Model of an ion on its first red and second blue sidebands: lowest level of a sector

A doublet (σz = ±1, σ₊ = σ₋† = |↑⟩⟨↓|) couples to an untruncated oscillator a. In units of a's quantum,
H = a†a + 0.1σz + 0.2(aσ₊ + a†σ₋) + 0.2(a†²σ₊ + a²σ₋).
Enclose the lowest energy E among the states that H connects to |0,↓⟩ (no quanta).

Bounds are rounded outwards (lower ones down, upper ones up). Gaps, misses and percentage errors come from the printed numbers.

aσ₊ annihilates |0,↓⟩, and a†²σ₊ and a†σ₋ alternately generate |0,↓⟩, |2,↑⟩, |3,↓⟩, |5,↑⟩, |6,↓⟩, …. In this chain d(n) = ⟨n|H|n⟩ and β(n) = ⟨n−1|H|n⟩², counting sites from 0.
|3j,↓⟩: d(2j) = 3j − 0.1, β(2j) = 0.04(3j).
|3j+2,↑⟩: d(2j+1) = (3j+2) + 0.1 = 3j + 2.1, β(2j+1) = 0.04(3j+2)(3j+1).
Thus d = −0.1, 2.1, 2.9, 5.1, 5.9, 8.1, 8.9, 11.1, … and β = 0, 0.08, 0.12, 0.8, 0.24, 2.24, 0.36, 4.4, ….

For any weight q > 0, a link can lower the energy by at most qψ(n)² + (β/q)ψ(n−1)², by a completed square. So H ≥ diag R, with R(n) = d(n) − q(n) − β(n+1)/q(n+1) and q(0) = 0. The weights q(2j) = 0.2(3j) and q(2j+1) = 3j+2 give
R(2j) = 3j − 0.1 − 0.2(3j) − 0.04(3j+1) = 2.28j − 0.14,
R(2j+1) = 3j + 2.1 − (3j+2) − 0.2 = −0.1.
So R = −0.14, −0.1, 2.14, −0.1, 4.42, … and E ≥ R(0) = −0.14.

Now keep sites 0 to 3 exact. For the tail, q(2j) = 0.8(3j) and q(2j+1) = 0.8(3j+2) give
R(2j) = 3j − 0.1 − 0.8(3j) − 0.05(3j+1) = 0.45j − 0.15,
R(2j+1) = 3j + 2.1 − 0.8(3j+2) − 0.05 = 0.6j + 0.45.
Beyond site 3, R(n) ≥ R(4) = 0.75 ≥ x = −0.1366, so there the pivots of H − x, eliminated inwards by p(n) = d(n) − x − β(n+1)/p(n+1), are at least q(n). From q(4) = 4.8, rounding down:
p(3): 5.2366 − 0.24/4.8 → 5.1866
p(2): 3.0366 − 0.8/5.1866 → 2.8823
p(1): 2.2366 − 0.12/2.8823 → 2.1949
p(0): 0.0366 − 0.08/2.1949 → 0.0001
All are positive, so E ≥ −0.1366. The state ψ = (100, −13, 2) has Σψ² = 10173 and Σdψ² = −1000 + 354.9 + 11.6 = −633.5, and the links subtract 2(1300√0.08 + 26√0.12) ≥ 753.4, so ⟨H⟩ ≤ (−633.5 − 753.4)/10173 ≤ −0.1363.

The coupling lowers the level by S = d(0) − E ≈ 0.0364. Each row is a separate certificate, whose pivots keep more digits than the worked ones.
last site kept | lower (pivots) | upper (chain cut there) | gap/S | time
1 | −0.13659 | −0.13578 | 0.022 | 3 ms
2 | −0.136461 | −0.136415 | 0.0013 | 3 ms
3 | −0.13644955 | −0.13644919 | 9.9e-6 | 4 ms
4 | −0.136449492 | −0.136449474 | 4.9e-7 | 4 ms

The bound −0.14 misses by 9.8% of S, of which 34% is ⟨R⟩ − R(0) and 66% the dropped squares. Uncertified, ⟨a†a⟩ ≈ 0.0334 and ⟨σz⟩ ≈ −0.967.

Second-order perturbation theory about site 0 gives −0.1 − 0.08/2.2 ≈ −0.1363636, which is too high by 0.24% of S. Fourth order adds (0.08/2.2²)(0.08/2.2 − 0.12/3) ≈ −0.0000601, and the sum, −0.1364237, is too high by 0.071% of S.

With the couplings scaled by λ, new round weights, and the miss and S taken from each row's upper bound:
λ | bound from the least R | E | its miss/S
0.25 | −0.102500 | [−0.102273, −0.102272] | 10%
0.5 | −0.110000 | [−0.109096, −0.109095] | 10%
1.5 | −0.19000 | [−0.18243, −0.18242] | 9.2%
2 | −0.2600 | [−0.2483, −0.2482] | 8.0%
3 | −0.46250 | [−0.46040, −0.46039] | 0.59%